Be₄He¹⁷⁺ as a twisted bow tie: a two-sided bound from Temple's inequality, with the next level bounded by Sturmians

An electron moves around these fixed nuclei, with positions (x, y, z) in bohr:
  1: charge 2 at (0, 0, 0)
  2: charge 4 at (0.16, 0, 0.348)
  3: charge 4 at (−0.16, 0, 0.348)
  4: charge 4 at (0, 0.16, −0.348)
  5: charge 4 at (0, −0.16, −0.348)
E is the ground-state energy. In atomic units, without the constant repulsion between the nuclei, H = −∇²/2 + V, where V is the sum over the nuclei of −(charge)/(distance from the nucleus). Write Δ for ∇².
A variational calculation with many Gaussians gives E ≈ −41.091 (computed). It guides the search, but the proof does not rely on it. The task is to bound E from both sides, without a basis set. Proved bounds are rounded outwards at each step, and the window comes from the printed bounds.

Let E₁ be the next level among states that are even in x and y, as the lowest one is. On these states (H − E)(H − E₁) ≥ 0, as no level lies between. For a trial state with mean ⟨H⟩ < E₁ and variance σ² = ⟨H²⟩ − ⟨H⟩², that gives
  ⟨H⟩ − σ²/(E₁ − ⟨H⟩) ≤ E ≤ ⟨H⟩ (Temple's inequality).
E₁ may be replaced by a proved lower bound that is still above ⟨H⟩, but not by a variational estimate, which is too high. So first bound E₁ from below.

Let T = (k² − ∇²)/2. By the Birman–Schwinger principle, H has as many levels below −k²/2 as −kT⁻¹V has eigenvalues above k. For one nucleus of charge Z, that operator's eigenvalues are Z/n, and its eigenfunctions are the Sturmians of shell n, which are hydrogen-like orbitals that all have the exponent k. Keep the shells n ≤ N on each nucleus, and raise its other eigenvalues to Z/(N + 1). In the inner product ⟨f|T|g⟩, that gives
  −kT⁻¹V ≤ C + F,
where the number C is the sum of Z/(N + 1) over the nuclei, and F is the sum of Z(1/n − 1/(N + 1)) times the projection on each shell that is kept. F has finite rank, so its eigenvalues are those of a small matrix of the Sturmians' overlaps. These are polynomials times exponentials, such as (1 + kR) exp(−kR) for two 1s Sturmians a distance R apart. If C plus F's second largest eigenvalue on these states is at most k, then E₁ ≥ −k²/2. Each step tries one more shell on each group of nuclei, up to N = 3, and keeps the best if it gains enough. Here are the smallest such k, rounded up, as shells are added, where N is listed for the groups of nuclei {1} and {2, 3, 4, 5}:
  N | size of the matrix | C | k | F's two largest eigenvalues | −k²/2, rounded down
  1, 1 | 3 | 9.000 | 11.3 | 2.288, 2.239 | −63.9
  2, 1 | 5 | 8.667 | 11 | 2.380, 2.308 | −60.5
  1, 2 | 9 | 6.333 | 9.62 | 3.531, 3.281 | −46.3 (kept)
  2, 2 | 11 | 6.000 | 9.41 | 3.726, 3.409 | −44.3
  1, 3 | 21 | 5.000 | 8.98 | 4.507, 3.977 | −40.4 (kept)
  2, 3 | 23 | 4.667 | 8.8 | 4.790, 4.133 | −38.8 (kept)
  3, 3 | 27 | 4.500 | 8.77 | 4.954, 4.261 | −38.5 (kept)
At k = 8.77, the condition was verified in interval arithmetic, which proves E₁ ≥ −38.5.

Terms that are alike share a coefficient, and are written as sums:
  Σ is over all the nuclei
  Σ_A is over nucleus 1
  Σ_B is over nuclei 2, 3, 4 and 5
  Σ_K is over the pairs (2, 3) and (4, 5), 0.32 apart
  Σ_L is over the pairs (1, 2), (1, 3), (1, 4) and (1, 5), 0.38 apart
  Σ_T is over the triples (1, 2, 3) and (1, 4, 5)
Inside a sum, a, b and d are the electron's distances from the first, second and third nucleus. So |∇a| = 1 and Δa = 2/a, and c = ∇a·∇b is the cosine of the angle between the directions to the two nuclei. Also r² = x² + y² + z².

Now take ψ = P, with P a combination of Slater-like functions, so that Hψ = VP − ΔP/2. The variance is the mean square of Hψ/ψ − ⟨H⟩, the deviation of the local energy. The tables of regions show where that is large, but do not steer the search. Each round scans a fixed list of functions, with exponents and constants sized from the variational calculation, skipping any that are nearly combinations of those in use. Of the candidates that do not raise ⟨H⟩ too far, it keeps the one that gives the least σ². The others shown are sampled afterwards, favouring a low σ² or ⟨H⟩ but leaving out near-ties with the one kept. These rounds are only computed, and the last state is then treated rigorously.

Using the computed E, draw an exponent at random near 0.9√(−2E), and round it. Start with equal orbitals on all the nuclei, P = Σ(exp(−8.1a)).
Then ⟨H⟩ ≈ −38.686 and σ² ≈ 580. Temple's correction is about 580/0.19 ≈ 3100.

Round 1. The variance comes from these regions:
  region | probability | share of σ² | mean deviation there
  within 0.1 of nucleus 1 | 4% | 34% | 41
  within 0.1 of nucleus 2, 3, 4 or 5 | 14% | 54% | 27
  in between | 81% | 12% | −7
  over 0.5 from every nucleus | 1% | under 0.5% | −5
Some of the candidates have these Laplacians:
  f = Σ_A(exp(−20a)), Δf = Σ_A((400 − 40/a) exp(−20a)).
  f = Σ_K((a + b) exp(−4.05a − 4.05b)), Δf = Σ_K((2/a − 8.1(a + b)/a + 2/b − 8.1(a + b)/b − 16.2(1 + c) + 32.805(1 + c)(a + b)) exp(−4.05a − 4.05b)).
  f = Σ_L((a + b) exp(−4.05a − 4.05b)), Δf = Σ_L((2/a − 8.1(a + b)/a + 2/b − 8.1(a + b)/b − 16.2(1 + c) + 32.805(1 + c)(a + b)) exp(−4.05a − 4.05b)).
With the coefficients that minimize σ² for each of the 83 candidates, the results include:
  function | its coefficient | ⟨H⟩ | σ²
  Σ_A(exp(−20a)) | −0.41 | −39.06 | 401
  Σ_K((a + b) exp(−4.05a − 4.05b)) | 13 | −39.86 | 41.0
  Σ_T(exp(−2.7a − 2.7b − 2.7d)) | 21 | −40.72 | 31.1
  Σ_L((a + b) exp(−4.05a − 4.05b)) | 7.9 | −40.46 | 30.4
  Σ_T((a + b + d) exp(−2.7a − 2.7b − 2.7d)) | 11 | −40.65 | 24.4
Keep Σ_T((a + b + d) exp(−2.7a − 2.7b − 2.7d)). Rounded, P = Σ(exp(−8.1a)) + 10 Σ_T((a + b + d) exp(−2.7a − 2.7b − 2.7d)).
Then ⟨H⟩ ≈ −40.69 and σ² ≈ 25. Temple's correction is about 25/2.2 ≈ 11.

Round 2. The variance comes from these regions:
  region | probability | share of σ² | mean deviation there
  within 0.1 of nucleus 1 | 3% | 36% | 10
  within 0.1 of nucleus 2, 3, 4 or 5 | 6% | 12% | −6
  in between | 88% | 49% | −0.1
  over 0.5 from every nucleus | 3% | 3% | 5
Some of the candidates have these Laplacians:
  f = Σ_B(a² exp(−8.1a)), Δf = Σ_B((6 − 48.6a + 65.61a²) exp(−8.1a)).
  f = Σ_L(exp(−4.05a − 4.05b)/(a + b)), Δf = Σ_L((−8.1/(a(a + b)) − 8.1/(b(a + b)) + 32.805(1 + c)/(a + b) − 2/(a(a + b)²) − 2/(b(a + b)²) + 16.2(1 + c)/(a + b)² + 4(1 + c)/(a + b)³) exp(−4.05a − 4.05b)).
  f = Σ_L(exp(−8.1b)/(0.3 + a)), Δf = Σ_L((−16.2/(b(0.3 + a)) + 65.61/(0.3 + a) − 2/(a(0.3 + a)²) + 16.2c/(0.3 + a)² + 2/(0.3 + a)³) exp(−8.1b)).
  f = Σ_L(exp(−1.62a − 6.48b)), Δf = Σ_L((−3.24/a − 12.96/b + 2.6244(17 + 8c)) exp(−1.62a − 6.48b)).
With the coefficients that minimize σ² for each of the 82 candidates, the results include:
  function | its coefficient | ⟨H⟩ | σ²
  Σ_B(a² exp(−8.1a)) | −16 | −40.91 | 17.7
  Σ_T(exp(−2.7a − 2.7b − 2.7d)) | 7.8 | −40.96 | 14.1
  Σ_L(exp(−4.05a − 4.05b)/(a + b)) | −0.085 | −40.63 | 24.2
  Σ_L(exp(−8.1b)/(0.3 + a)) | 14 | −40.85 | 9.00
  Σ_L(exp(−1.62a − 6.48b)) | 15 | −40.93 | 6.01
Keep Σ_L(exp(−1.62a − 6.48b)). Rounded, P = Σ(exp(−8.1a)) + 50 Σ_T((a + b + d) exp(−2.7a − 2.7b − 2.7d)) + 15 Σ_L(exp(−1.62a − 6.48b)).
Then ⟨H⟩ ≈ −40.92 and σ² ≈ 6.1. Temple's correction is about 6.1/2.4 ≈ 2.5.

Round 3. The variance comes from these regions:
  region | probability | share of σ² | mean deviation there
  within 0.1 of nucleus 1 | 2% | 6% | −3.7
  within 0.1 of nucleus 2, 3, 4 or 5 | 7% | 10% | −1.1
  in between | 88% | 77% | 0.1
  over 0.5 from every nucleus | 3% | 7% | 4.1
Some of the candidates have these Laplacians:
  f = Σ_K(b exp(−8.1a) + a exp(−8.1b)), Δf = Σ_K((2/b − 16.2b/a + 65.61b − 16.2c) exp(−8.1a) + (2/a − 16.2a/b + 65.61a − 16.2c) exp(−8.1b)).
  f = Σ_K((a + b)² exp(−4.05a − 4.05b)), Δf = Σ_K((4(a + b)/a − 8.1(a + b)²/a + 4(a + b)/b − 8.1(a + b)²/b + 4(1 + c) − 32.4(1 + c)(a + b) + 32.805(1 + c)(a + b)²) exp(−4.05a − 4.05b)).
  f = Σ_L((a² − b²) exp(−15a)), Δf = Σ_L((−90a + 30b²/a + 225a² − 225b² + 60bc) exp(−15a)).
  f = Σ_L((a − b) exp(−8.1a)), Δf = Σ_L((2/a − 16.2(a − b)/a − 2/b + 16.2(c − 1) + 65.61(a − b)) exp(−8.1a)).
  f = Σ_L(exp(−8.1a)/(0.3 + b)), Δf = Σ_L((−16.2/(a(0.3 + b)) + 65.61/(0.3 + b) − 2/(b(0.3 + b)²) + 16.2c/(0.3 + b)² + 2/(0.3 + b)³) exp(−8.1a)).
With the coefficients that minimize σ² for each of the 81 candidates, the results include:
  function | its coefficient | ⟨H⟩ | σ²
  Σ_K(b exp(−8.1a) + a exp(−8.1b)) | −5.4 | −41.047 | 1.94
  Σ_K((a + b)² exp(−4.05a − 4.05b)) | −46 | −41.061 | 1.83
  Σ_L((a² − b²) exp(−15a)) | 4.1 | −40.941 | 5.57
  Σ_T(exp(−2.7a − 2.7b − 2.7d)) | 31 | −41.061 | 1.61
  Σ_L((a − b) exp(−8.1a)) | 0.90 | −40.972 | 4.89
  Σ_K(exp(−8.1b)/(1 + a) + exp(−8.1a)/(1 + b)) | −2.5 | −40.959 | 5.55
  Σ_L(exp(−8.1a)/(0.3 + b)) | −0.27 | −41.011 | 4.02
Keep Σ_T(exp(−2.7a − 2.7b − 2.7d)). Rounded, P = Σ(exp(−8.1a)) + 40 Σ_T((a + b + d) exp(−2.7a − 2.7b − 2.7d)) + 18 Σ_L(exp(−1.62a − 6.48b)) + 31 Σ_T(exp(−2.7a − 2.7b − 2.7d)).
Then ⟨H⟩ ≈ −41.06 and σ² ≈ 1.7. Temple's correction is about 1.7/2.6 ≈ 0.65.

Round 4. The variance comes from these regions:
  region | probability | share of σ² | mean deviation there
  within 0.1 of nucleus 1 | 2% | 5% | 0.2
  within 0.1 of nucleus 2, 3, 4 or 5 | 8% | 15% | −0.1
  in between | 88% | 72% | within ±0.05
  over 0.5 from every nucleus | 2% | 8% | 2.4
Some of the candidates have these Laplacians:
  f = Σ_L(ab exp(−10a − 10b)), Δf = Σ_L((2a/b + 2b/a − 20a(2 + c) − 20b(2 + c) + 2c + 200ab(1 + c)) exp(−10a − 10b)).
  f = Σ_L(exp(−7.5a − 7.5b)), Δf = Σ_L((−15/a − 15/b + 112.5(1 + c)) exp(−7.5a − 7.5b)).
With the coefficients that minimize σ² for each of the 80 candidates, the results include:
  function | its coefficient | ⟨H⟩ | σ²
  Σ_L(ab exp(−10a − 10b)) | 140 | −41.063 | 1.49
  Σ_L(exp(−7.5a − 7.5b)) | −5.3 | −41.071 | 0.673
  Σ_K(exp(−8.1b)/(1 + a) + exp(−8.1a)/(1 + b)) | 12 | −41.060 | 1.14
  Σ_K((a + b)² exp(−4.05a − 4.05b)) | −32 | −41.084 | 0.530
Keep Σ_K((a + b)² exp(−4.05a − 4.05b)). Rounded, P = Σ(exp(−8.1a)) + 70 Σ_T((a + b + d) exp(−2.7a − 2.7b − 2.7d)) + 18 Σ_L(exp(−1.62a − 6.48b)) + 20 Σ_T(exp(−2.7a − 2.7b − 2.7d)) − 32 Σ_K((a + b)² exp(−4.05a − 4.05b)).
Then ⟨H⟩ ≈ −41.08 and σ² ≈ 0.53. Temple's correction is about 0.53/2.6 ≈ 0.20.

Round 5. The variance comes from these regions:
  region | probability | share of σ² | mean deviation there
  within 0.1 of nucleus 1 | 3% | 4% | 0.1
  within 0.1 of nucleus 2, 3, 4 or 5 | 8% | 19% | −0.3
  in between | 88% | 69% | within ±0.05
  over 0.5 from every nucleus | 1% | 8% | −0.1
Some of the candidates have these Laplacians:
  f = Σ_L(exp(−10a − 10b)), Δf = Σ_L((−20/a − 20/b + 200 + 200c) exp(−10a − 10b)).
  f = Σ_A(exp(−8.1a)/(1 + a)), Δf = Σ_A((−16.2/(a(1 + a)) + 65.61/(1 + a) − 2/(a(1 + a)²) + 16.2/(1 + a)² + 2/(1 + a)³) exp(−8.1a)).
  f = Σ_L((b² − a²) exp(−15b)), Δf = Σ_L((30a²/b − 90b − 225a² + 60ac + 225b²) exp(−15b)).
  f = Σ_L(exp(−8.1a − 4.05b)), Δf = Σ_L((−16.2/a − 8.1/b + 16.4025(5 + 4c)) exp(−8.1a − 4.05b)).
  f = Σ_L(exp(−4.05a − 4.05b)), Δf = Σ_L((−8.1/a − 8.1/b + 32.805(1 + c)) exp(−4.05a − 4.05b)).
With the coefficients that minimize σ² for each of the 79 candidates, the results include:
  function | its coefficient | ⟨H⟩ | σ²
  Σ_L(exp(−10a − 10b)) | −8.4 | −41.0871 | 0.295
  Σ_A(exp(−8.1a)/(1 + a)) | −0.82 | −41.0867 | 0.323
  Σ_L((b² − a²) exp(−15b)) | −3.3 | −41.0844 | 0.472
  Σ_L(exp(−8.1a − 4.05b)) | −1.1 | −41.0870 | 0.260
  Σ_L(exp(−8.1a)/(0.3 + b)) | −0.16 | −41.0864 | 0.308
  Σ_L(exp(−4.05a − 4.05b)) | −1.7 | −41.0839 | 0.458
  Σ_K(exp(−8.1b)/(1 + a) + exp(−8.1a)/(1 + b)) | 6.6 | −41.0858 | 0.304
Keep Σ_L(exp(−8.1a − 4.05b)). Rounded, P = Σ(exp(−8.1a)) + 15 Σ_T((a + b + d) exp(−2.7a − 2.7b − 2.7d)) + 2.4 Σ_L(exp(−1.62a − 6.48b)) + 8.7 Σ_T(exp(−2.7a − 2.7b − 2.7d)) − 6.4 Σ_K((a + b)² exp(−4.05a − 4.05b)) − 1.1 Σ_L(exp(−8.1a − 4.05b)).
Then ⟨H⟩ ≈ −41.09 and σ² ≈ 0.26. Temple's correction is about 0.26/2.6 ≈ 0.10.
One more round still finds a gain, but only five rounds were planned, so stop here.

For the last state kept, integration with interval arithmetic on boxes, with separate bounds at the nuclei and far away, gives −41.093 ≤ ⟨H⟩ ≤ −41.081 and σ² ≤ 0.268. Temple's correction is at most 0.268/2.58 ≤ 0.104, which proves −41.197 ≤ E ≤ −41.081, a window of 0.12.